Three electrons in a row of four wells, in one dimension

Three electrons (ħ = m = 1) move in the continuum on the whole line, in the potential v(x) = −6 exp(−(x + 4.5)²/0.5625) − 7 exp(−(x + 1.5)²/0.5625) − 7 exp(−(x − 1.5)²/0.5625) − 7 exp(−(x − 4.5)²/0.5625). They have the softened Coulomb repulsion w(r) = 2/√(r² + 1). E is the lowest doublet, and E′ the lowest quartet.

Bounds, including those on v, orbital energies and Onsager's cost, are rounded outwards (lower ones down, upper ones up). Gaps and the percentage recovered come from the printed numbers.

Cutting the line at ±8 with Neumann conditions can only lower E, and v ≥ −0.001 outside. With one, two or three electrons out there, their repulsion dropped and the rest bounded as below, the energy is at least −9.353 − 0.001 = −9.354, −4.849 − 2 × 0.001 = −4.851 or −3 × 0.001 = −0.003. So a lower bound for |x| < 8 holds on the whole line, up to −9.354.

Inside the cuts, orbitals 1 to 6 have energies of at least −4.849, −4.842, −4.835, −4.027, −1.501, −1.367. Dropping w gives E ≥ −2 × 4.849 − 4.842 = −14.540.

Onsager: w is positive definite, so the three electrons with countercharges 0.4, 0.8, 0.7 and 0.9 at −4.5, −1.5, 1.5 and 4.5 have energy ≥ 0, self-terms included. In place of their repulsion, v gains 0.4w(|x + 4.5|) + 0.8w(|x + 1.5|) + 0.7w(|x − 1.5|) + 0.9w(|x − 4.5|), at a cost of ½(3 + 0.4² + 0.8² + 0.7² + 0.9²)w(0) + 1.51w(3) + w(6) + 0.36w(9) ≤ 6.464. The new levels inside the cuts give E ≥ −2 × 2.343 − 2.339 − 6.464 = −13.489, recovering 64% of w's effect (about 1.64).

A preliminary trial state gives E ≤ −12.9. Bazley's inequality w ≥ P[P(w + c)⁻¹P]⁻¹P − c holds for any projection P and shift c > 0. If P keeps the orbital products with energy under the cutoff −12.9 + 3c, all others stay at or above −12.9, and a finite matrix gives the bound. Projected singly, the pairs in the orbitals (1,1,2), even or odd under exchange, would trade means for harmonic means:
pair | number | ⟨w⟩ | 1/⟨1/(w + 0.5)⟩ − 0.5
(1,1) even | 1 | 1.050 | 0.832
(1,2) odd | 1.5 | 0.858 − 0.367 ≈ 0.491 | 0.462
(1,2) even | 0.5 | 0.858 + 0.367 ≈ 1.225 | 1.017
First order is about −14.540 + 1.050 + 1.5 × 0.491 + 0.5 × 1.225 ≈ −12.141. The cutoff −11.4 keeps 20 doublets and gives −12.918. The best trial state's main configurations in the first eight orbitals have these uncertified weights.
orbitals | energy | in that matrix's lowest state | in the best trial state
(1,1,2) | −2 × 4.849 − 4.842 = −14.540 | 0.3841 | 0.3845
(2,3,3) | −4.842 − 2 × 4.835 = −14.512 | 0.3653 | 0.3637
(1,2,3) | −4.849 − 4.842 − 4.835 = −14.526 | 0.2495 | 0.2492
(1,2,6) | −4.849 − 4.842 − 1.367 = −11.058 | left out | 0.0004
(2,3,6) | −4.842 − 4.835 − 1.367 = −11.044 | left out | 0.0003
(1,1,3) | −2 × 4.849 − 4.835 = −14.533 | 0.0003 | 0.0003
(1,2,2) | −4.849 − 2 × 4.842 = −14.533 | 0.0003 | 0.0003
all others | – | 0.0005 | 0.0013

Rayleigh–Ritz with walls at ±8 gives upper bounds, and gaps are relative to w's effect, 1.64.
c | cutoff | Neumann states | lower | upper | gap | time
0.5 | −11.4 | 20 | −12.918 | −12.896 | 1.3% | 40 ms
1 | −9.9 | 74 | −12.90254 | −12.90169 | 0.052% | 40 ms
2 | −6.9 | 247 | −12.902021 | −12.901959 | 0.0038% | 90 ms
3 | −3.9 | 602 | −12.9019845 | −12.9019768 | 0.00047% | 0.24 s
With fewer states, Neumann cuts at ±5 give −13.903 inside but only −14.552 outside, and walls there give −11.927. Neumann cuts at ±6 give −12.909 inside and −9.487 outside, and walls there give −12.895. Altogether −12.9019845 ≤ E ≤ −12.9019768.

The same method encloses the other state.
state | bound without w (inside the cuts) | main orbitals and weight | lower | upper | minus E
lowest quartet | −14.526 | (1,2,3), over 99% | −12.9018440 | −12.9018370 | [0.0001328, 0.0001475]

Other repulsions give:
w | E | E′ − E
0.2/√(r² + 1) | [−14.36319, −14.36317] | [0.00148, 0.00151]
0.5/√(r² + 1) | [−14.11837, −14.11836] | [0.00060, 0.00062]
1/√(r² + 1) | [−13.71207, −13.71206] | [0.00029, 0.00031]
3/√(r² + 1) | [−12.09480, −12.09473] | [0.00005, 0.00013]